Frustrating spins 1/2 on a ring of 4 linked triangles

All 12 sites have spin s = 1/2. H = Σ J Sᵢ·Sⱼ over 16 bonds:
J = 3 on 1–3, 2–3, 4–6, 5–6, 7–9, 8–9, 10–12, 11–12
J = 2 on 1–12, 3–4, 6–7, 9–10
J = x on 1–2, 4–5, 7–8, 10–11
As x rises from 0, bound the first point x* at which the ground state's total spin changes.

Bounds are rounded outwards (lower ones down, upper ones up), and the intercepts and slopes of the states' lines are rounded up. Percentages come from the printed bounds.

Write H = A + xB. For x ≤ 0, Lieb–Mattis applies to the sublattices {1,2,4,5,7,8,10,11} and {3,6,9,12}, of spins 8×1/2 = 4 and 4×1/2 = 2, so S = 2. Let E be the lowest energy with S = 2, and F that of the other 6 sectors. Certified diagonalization (<0.1 s) gives, at x = 0:
S | multiplets | energy ≥ | slope ⟨B⟩ ≤
0 | 132 | −12.433 | 0.946
1 | 297 | −12.571 | 0.933
2 | 275 | −13.180 | 0.964
3 | 154 | −8.939 | 0.924
4 | 54 | −3.962 | 0.925
5 | 11 | 1.820 | 0.959
The one sector left out has energy ≥ 7.999.

Split B into solvable pieces:
  S₁·S₂ ≥ −(1/2)×(1/2 + 1) = −0.75; likewise S₄·S₅, S₇·S₈ and S₁₀·S₁₁
So B ≥ −4×0.75 = −3. By Weyl, F ≥ −12.571 − 3x while E's state at x = 0 gives E ≤ −13.179 + 0.964x, so x* ≥ 0.608/3.964 ≥ 0.153.

E and F are concave, so they lie above their chords and below their states' lines ⟨A⟩ + x⟨B⟩. The spin holds while one of E's lines is under F's chords, and has changed once one of F's lines is under E's chords. A coarse scan first finds the spin changed at x = 3, so start there.
x = 3: E ≥ −10.466 with line −8.347 − 0.706x, and F ≥ −12.567 (S = 0) with line −8.074 − 1.497x.
  −13.179 + 0.964x minus F's chord is −0.608 at 0 and 2.28 at 3, so x* ≥ 3×0.608/2.888 ≥ 0.63.
  −8.074 − 1.497x minus E's chord is 5.106 at 0 and −2.099 at 3, so x* ≤ 3×5.106/7.205 ≤ 2.13.
x = 1: E ≥ −12.223 with line −13.17 + 0.949x, and F ≥ −11.692 (S = 1) with line −12.467 + 0.777x.
  [0, 1] is safe: at worst, at 1, −12.221 < −11.692.
  −13.17 + 0.949x minus F's chord is −0.529 at 1 and 2.244 at 3, so x* ≥ 1 + 2×0.529/2.773 ≥ 1.38.
  −8.074 − 1.497x minus E's chord is 2.652 at 1 and −2.099 at 3, so x* ≤ 1 + 2×2.652/4.751 ≤ 2.12.
x = 1.7: E ≥ −11.565 with line −13.144 + 0.93x, and F ≥ −11.307 (S = 1) with line −11.711 + 0.238x.
  [1, 1.7] is safe: at worst, at 1.7, −11.563 < −11.307.
  −13.144 + 0.93x minus F's chord is −0.256 at 1.7 and 2.213 at 3, so x* ≥ 1.7 + 1.3×0.256/2.469 ≥ 1.83.
  −8.074 − 1.497x minus E's chord is 0.9461 at 1.7 and −2.099 at 3, so x* ≤ 1.7 + 1.3×0.9461/3.0451 ≤ 2.11.
x = 2.2: E ≥ −11.106 with line −13.097 + 0.906x, and F ≥ −11.496 (S = 0) with line −8.875 − 1.19x.
  −13.144 + 0.93x minus F's chord is −0.256 at 1.7 and 0.398 at 2.2, so x* ≥ 1.7 + 0.5×0.256/0.654 ≥ 1.89.
  −8.875 − 1.19x minus E's chord is 0.667 at 1.7 and −0.387 at 2.2, so x* ≤ 1.7 + 0.5×0.667/1.054 ≤ 2.02.
x = 1.95: E ≥ −11.3333 with line −13.1257 + 0.9193x, and F ≥ −11.278 (S = 1) with line −11.2757 − 0.0011x.
  [1.7, 1.95] is safe: at worst, at 1.95, −11.333 < −11.278.
  −13.1257 + 0.9193x minus F's chord is −0.055065 at 1.95 and 0.39276 at 2.2, so x* ≥ 1.95 + 0.25×0.055065/0.447825 ≥ 1.980.
  −11.2757 − 0.0011x minus E's chord is 0.055455 at 1.95 and −0.17212 at 2.2, so x* ≤ 1.95 + 0.25×0.055455/0.227575 ≤ 2.011.
x = 2.03: E ≥ −11.2599 with line −13.118 + 0.9154x, and F ≥ −11.2981 (S = 0) with line −9.0083 − 1.1279x.
  −13.118 + 0.9154x minus F's chord is −0.05497 at 1.95 and 0.038362 at 2.03, so x* ≥ 1.95 + 0.08×0.05497/0.093332 ≥ 1.997.
x = 2: E ≥ −11.2874 with line −13.121 + 0.9169x, and F ≥ −11.2792 (S = 1) with line −11.1898 − 0.0446x.
  [1.95, 2] is safe: at worst, at 2, −11.287 < −11.280.
  −13.118 + 0.9154x minus F's chord is −0.008 at 2 and 0.038362 at 2.03, so x* ≥ 2 + 0.03×0.008/0.046362 ≥ 2.0051.
  −11.1898 − 0.0446x minus E's chord is 0.0084 at 2 and −0.020438 at 2.03, so x* ≤ 2 + 0.03×0.0084/0.028838 ≤ 2.0088.

So 2.0051 ≤ x* ≤ 2.0088. The width is 0.18% of the lower end, and Weyl's bound reached 7.6% of that end. Classical spins start to cant near 1.50. Further diagonalization finds a ground state with S = 0 at x = 2.02, 3, 4, 6, 10 and 20.